The saturation field of the extended Hubbard model of poly(vinylene ketone)

An infinite chain of C3H2O units is modelled by one π orbital on each of the sites A, B, C (carbon); D (carbonyl oxygen). Each cell's bonds, with the far end's cell offset in brackets, are of three types:
  α: A–B, with t = 2.6
  β: C–D, with t = 2.6
  γ: B–C, C–A(1), with t = 2.2
Coordination numbers are 2 for A and B, 3 for C, and 1 for D.

  H = Σ_bonds [−t T_ij + V q_i q_j] + Σ_sites [(U/2) q_i² + ε q_i],

with T_ij = Σ_σ (c†_iσ c_jσ + h.c.) and q_i = n_i − 1. Here V = 5 and U = 11; ε = 0 on A, B and C; ε = −2.4 on D. Energies are in eV. There is n = 1 electron per site. A field adds −ω times the total Sᶻ. What is the least ω = ω_c at which the state with all spins up is a ground state?

Bounds are rounded outwards (lower ones down, upper ones up), and Lanczos's values of Δ up. Percentages come from the printed bounds.

A lower bound on ω_c. The polarized state cannot hop, and is an eigenstate of H with energy 0 per site. If one flipped spin changes H by Δ, a dilute gas of them wins for ω < −Δ. Apply 2 S⁻_A − 2 S⁻_B + 3 S⁻_C − S⁻_D, summed over the cells R with phase exp(ikR) at k = π. Lanczos's recursion from this state has the diagonal elements 0, 6, ≈10.765, ≈10.687, ≈11.000 and squared couplings 11458/225, ≈29.616, ≈29.393, ≈25.715. Numbers marked ≈ are rounded from exact fractions, which the later steps use. Two vectors give Δ = 3 − √(9 + 11458/225) ≤ −4.7410, and further ones −5.3522, −5.4331 and −5.4430.
A larger basis has every configuration, up to translation, that H reaches in a few steps from a flip within one site. With 128 of them, the lowest Δ is about −4.953 at k = 0, −5.011 at π/6, −5.134 at π/3, −5.260 at π/2, −5.360 at 2π/3, −5.424 at 5π/6 and −5.445 at π. At k = π the proved bounds are:
steps | configurations | ω_c is at least
1 | 12 | 4.7843
2 | 22 | 5.3763
3 | 32 | 5.4383
4 | 42 | 5.4444
6 | 64 | 5.4453
Going on to 128 configurations adds nothing at this precision.
The flip can also fall apart. A hole at k = π changes H by at most 0.5189, and a distant down electron at k = 0 by at most −0.0065, which together prove nothing.

An upper bound. Spread the terms of one cell of H − ωSᶻ − μ Σ q_i over equivalent places in a cluster operator h, or in several (I, II, …). The whole is then a positive sum of symmetric copies of these, so if all spins up is lowest in each, it is an exact ground state. The table has the least ω for which this was proved, with each type of term's total shared equally and with the shares optimized. In equal sharing, each of several clusters counts once for every symmetric copy that it has per cell. The equivalent sites are A ~ B. Sites are named by position, so B1 is site B of cell 1.
row | sites | bonds | equal weights | optimized | excess over 5.4453 | seconds
(a) | C0 D0; A0 B0; B0 C0 | 1β; 1α; 1γ | 11.290 | 9.654 | 77% | 0.2
(b) | B0 C0 D0; A0 B0 C0 | 1β 1γ; 1α 1γ | 8.697 | 7.116 | 31% | 0.4
(c) | A0 B0 C0 D0 | 1α 1β 1γ | 9.462 | 6.612 | 21% | 0.2
(d) | A0 B0 C0 D0 A1 | 1α 1β 2γ | 7.507 | 5.877 | 7.9% | 0.6
(e) | C0 D0 A1 B1 C1 D1 | 1α 2β 2γ | 6.350 | 6.350 | 17% | 0.7
(f) | A0 B0 C0 D0 A1 B1 | 2α 1β 2γ | 7.349 | 5.612 | 3.1% | 1
(g) | B0 C0 D0 A1 B1 C1 D1 | 1α 2β 3γ | 7.685 | 5.575 | 2.4% | 7
(h) | A0 B0 C0 D0 A1 B1 C1 | 2α 1β 3γ | 8.446 | 5.491 | 0.84% | 6

Row (a), with sites numbered from 1 as listed, has bonds β 12 in I, α 12 in II and γ 12 in III. At ω = 9.66 and μ = −2.4, take
  h on I = −2.6 T_12 − 0.821 q_1² + 5.5 q_2² + 5 q_1 q_2 − 2.954 Sᶻ_1 − 9.66 Sᶻ_2.
  h on II = −2.6 T_12 + 4.943(q_1² + q_2²)/2 + 5 q_1 q_2 + 2.4(q_1 + q_2)/2 − 10.464(Sᶻ_1 + Sᶻ_2)/2.
  h on III = −4.4 T_12 + 6.057 q_1² + 6.321 q_2² + 10 q_1 q_2 + 2.4 q_1 + 2.4 q_2 − 8.856 Sᶻ_1 − 6.706 Sᶻ_2.
All spins up has −6.307, −5.232 and −7.781. With Sᶻ lower by ½, 1, 3/2, … the lowest levels exceed that by about 0.002, 0.004, 8.81, 12.61 on I; 1.29, 0.003, 6.52, 10.46 on II; 3.26, 0.005, 11.01, 15.56 on III. So ω_c ≤ 9.66. The table's 9.654 has a separate certificate, not shown, with less rounded coefficients.

Row (b) has bonds β 23, γ 12 in I and α 12, γ 23 in II. At ω = 7.12 and μ = −0.866, take
  h on I = −2.6 T_23 − 1.896 T_12 − 0.932 q_1² + 2.815 q_2² + 5.5 q_3² + 5 q_2 q_3 − 0.732 q_1 q_2 − 1.534 q_3 − 0.002 q_1 + 0.139 q_2 − 3.557 Sᶻ_1 − 4.413 Sᶻ_2 − 7.12 Sᶻ_3.
  h on II = −2.6 T_12 − 2.504 T_23 − 0.72 q_1² + 12.652 q_2² + 2.685 q_3² + 5 q_1 q_2 + 10.732 q_2 q_3 + 0.274 q_1 + 1.46 q_2 + 0.727 q_3 − 3.084 Sᶻ_1 − 7.599 Sᶻ_2 − 2.707 Sᶻ_3.
All spins up has −7.545 and −6.695. The levels exceed that by about 0.0009, 0.002, 1.78, 4.69, 11.20, 15.09 on I; 0.03, 0.003, 0.003, 2.60, 10.11, 13.39 on II. So ω_c ≤ 7.12. The table's 7.116 has a separate certificate.

Row (d) has bonds α 12, β 34, γ 23 35. At ω = 5.88 and μ = −0.291, take
  h = −2.6 T_12 − 2.6 T_34 − 3.69 T_23 − 0.71 T_35 + 0.264 q_1² + 10.997 q_2² − 0.261 q_5² + 5.5 q_3² + 5.5 q_4² + 5 q_1 q_2 + 5 q_3 q_4 + 6.669 q_2 q_3 + 3.331 q_3 q_5 − 2.109 q_4 + 0.123 q_1 + 0.385 q_2 + 0.074 q_5 + 0.291 q_3 − 3.067 Sᶻ_1 − 7.789 Sᶻ_2 − 0.904 Sᶻ_5 − 5.88 Sᶻ_3 − 5.88 Sᶻ_4.
All spins up has −11.76. The levels exceed that by about 0.04, 0.003, 0.004, 0.48, 1.77, 3.35, 8.70, 11.03, 20.92, 23.52. So ω_c ≤ 5.88. The table's 5.877 has a separate certificate.

Row (f) has bonds α 12 56, β 34, γ 23 35. At ω = 5.62 and μ = −0.393, take
  h = −2.6(T_12 + T_56)/2 − 2.6 T_34 − 4.4(T_23 + T_35)/2 − 0.514(q_1² + q_6²)/2 + 11.514(q_2² + q_5²)/2 + 5.5 q_3² + 5.5 q_4² + 5(q_1 q_2 + q_5 q_6)/2 + 5 q_3 q_4 + 10(q_2 q_3 + q_3 q_5)/2 − 2.007 q_4 + 0.303(q_1 + q_6)/2 + 0.483(q_2 + q_5)/2 + 0.393 q_3 − 2.972(Sᶻ_1 + Sᶻ_6)/2 − 8.268(Sᶻ_2 + Sᶻ_5)/2 − 5.62 Sᶻ_3 − 5.62 Sᶻ_4.
All spins up has −11.24. The levels exceed that by about 0.06, 0.006, 0.009, 0.21, 0.86, 1.81, 5.49, 7.02, 10.62, 12.23, 20.59, 22.48. So ω_c ≤ 5.62. The table's 5.612 has a separate certificate.

Row (h) is best, and equal weights reach only 6.35. Result: 5.4453 ≤ ω_c ≤ 5.491 eV. So no larger complex can lie more than 0.0457 per flip below the best of the trial states. The upper bound comes from row (h), by a separate certificate that is not shown.